Smearing bounds for a quantum plasma of four species

Point charges Z fill space on a rigid background of charge density −3/(4πr_s³), with Coulomb forces, in Hartree units. We bound the ground-state energy per particle, ε, at r_s = 0.04, 0.3, 2 and 4.

Species | Fixed share | Z | Mass | Statistics
A | 0.1 | 1 | 1 | Fermi, four flavours
B | 0.4 | 3 | 3 | Bose
C | 0.1 | 4 | 4 | Fermi, four flavours
D | 0.4 | 5 | 8 | Bose

Bounds are rounded outwards (lower ones down, upper ones up) unless marked ≈, and each species' trial energy is rounded up. Gaps come from the printed numbers.

Following Lieb and Narnhofer, smear each charge over a radius R, with a share Q(y) of it within yR. By Newton's theorem that lowers the repulsion, and with the self-energies Z²α/R added the electrostatic energy is positive. Here α = (1 + ∫₀¹Q²/y² dy)/2. The background costs ZβR²/(2r_s³) more, with β = ∫₀¹y² dQ. The best R = r_s∛(Zα/β) bounds the potential energy by −cZ^(5/3)/r_s, where c = (3/2)∛(α²β).

(a) The density ∝ y(1 + 2y³)(1 − y³) has Q = (35/27)y⁴ + (20/27)y⁷ − (28/27)y¹⁰, so Q²/y² = (1225/729)y⁶ + (1400/729)y⁹ − (520/243)y¹² − (1120/729)y¹⁵ + (784/729)y¹⁸. Then 2α = 1 + 175/729 + 140/729 − 40/243 − 70/729 + 784/13851 = 70/57, and β = 70/81 + 140/243 − 70/81 = 140/243. So ∛(α/β) = 1.021 and c ≤ 0.9017.

(b) The density ∝ (1 + 4y³)(1 − y⁴)/y² has Q = (10/13)y + (10/13)y⁴ − (2/13)y⁵ − (5/13)y⁸, so Q²/y² = 100/169 + (200/169)y³ − (40/169)y⁴ + (100/169)y⁶ − (140/169)y⁷ + (4/169)y⁸ − (100/169)y¹⁰ + (20/169)y¹¹ + (25/169)y¹⁴. Then 2α = 1 + 100/169 + 50/169 − 8/169 + 100/1183 − 35/338 + 4/1521 − 100/1859 + 5/507 + 5/507 = 419227/234234, and β = 10/39 + 20/39 − 10/91 − 4/13 = 32/91. So ∛(α/β) = 1.365 and c ≤ 0.9832.

(c) The density ∝ y(1 + 5y)(1 − y⁵) has Q = (9/23)y⁴ + (36/23)y⁵ − (4/23)y⁹ − (18/23)y¹⁰, so Q²/y² = (81/529)y⁶ + (648/529)y⁷ + (1296/529)y⁸ − (72/529)y¹¹ − (612/529)y¹² − (1296/529)y¹³ + (16/529)y¹⁶ + (144/529)y¹⁷ + (324/529)y¹⁸. Then 2α = 1 + 81/3703 + 81/529 + 144/529 − 6/529 − 612/6877 − 648/3703 + 16/8993 + 8/529 + 324/10051 = 2712205/2221271, and β = 6/23 + 180/161 − 36/253 − 15/23 = 45/77. So ∛(α/β) = 1.015 and c ≤ 0.9026.

The uniform ball has α = β = 3/5 and c = 9/10, the best of these. Here ⟨Z^(5/3)⟩ = 0.1 + 0.4 × 6.2403 + 0.1 × 10.079 + 0.4 × 14.620 = 9.4520, which one radius for all would raise to ∛(⟨Z²⟩²⟨Z⟩) = ∛(15.3² × 3.7) = 9.5322. Ideal Fermi seas bound the kinetic energy by (0.1 × 0.062689 + 0.1 × 0.015672)/r_s² ≈ 0.0078361/r_s². From above, fermions take the best of a Fermi sea, a polarized one and a polarized determinant of Gaussians on a bcc lattice while bosons take a Bogoliubov state or a bcc crystal of Gaussians. The species are either mixed but independent, or apart in neutral domains, and the table has each one's energy per particle.

r_s | 0.04 | 0.3 | 2 | 4
ε ≥, uniform balls of one radius | −209.6 | −28.51 | −4.288 | −2.145
ε ≥, (a) | −208.2 | −28.33 | −4.260 | −2.131
ε ≥, (b) | −227.5 | −30.90 | −4.645 | −2.323
ε ≥, (c) | −208.4 | −28.36 | −4.264 | −2.133
ε ≥, uniform balls with R ∝ ∛Z | −207.8 | −28.27 | −4.252 | −2.127
A mixed | 36.5 (sea) | 0.34 (sea) | −0.047 (polarized) | −0.036 (crystal)
B mixed | −34.0 (Bogoliubov) | −7.61 (crystal) | −1.617 (crystal) | −0.853 (crystal)
C mixed | −46.1 (crystal) | −11.33 (crystal) | −1.976 (crystal) | −1.013 (crystal)
D mixed | −158.0 (crystal) | −30.25 (crystal) | −5.026 (crystal) | −2.558 (crystal)
ε ≤, mixed | −77.7 | −16.24 | −2.859 | −1.469
A apart | 426.0 (sea) | 6.53 (sea) | −0.007 (sea) | −0.047 (sea)
B apart | −48.0 (Bogoliubov) | −9.56 (crystal) | −2.263 (crystal) | −1.209 (crystal)
C apart | −48.4 (sea) | −20.98 (crystal) | −3.984 (crystal) | −2.069 (crystal)
D apart | −179.3 (crystal) | −36.43 (crystal) | −6.129 (crystal) | −3.126 (crystal)
ε ≤, apart | −53.1 | −19.84 | −3.755 | −1.945
best gap/(0.9⟨Z^(5/3)⟩/r_s) | 61% | 30% | 12% | 8.6%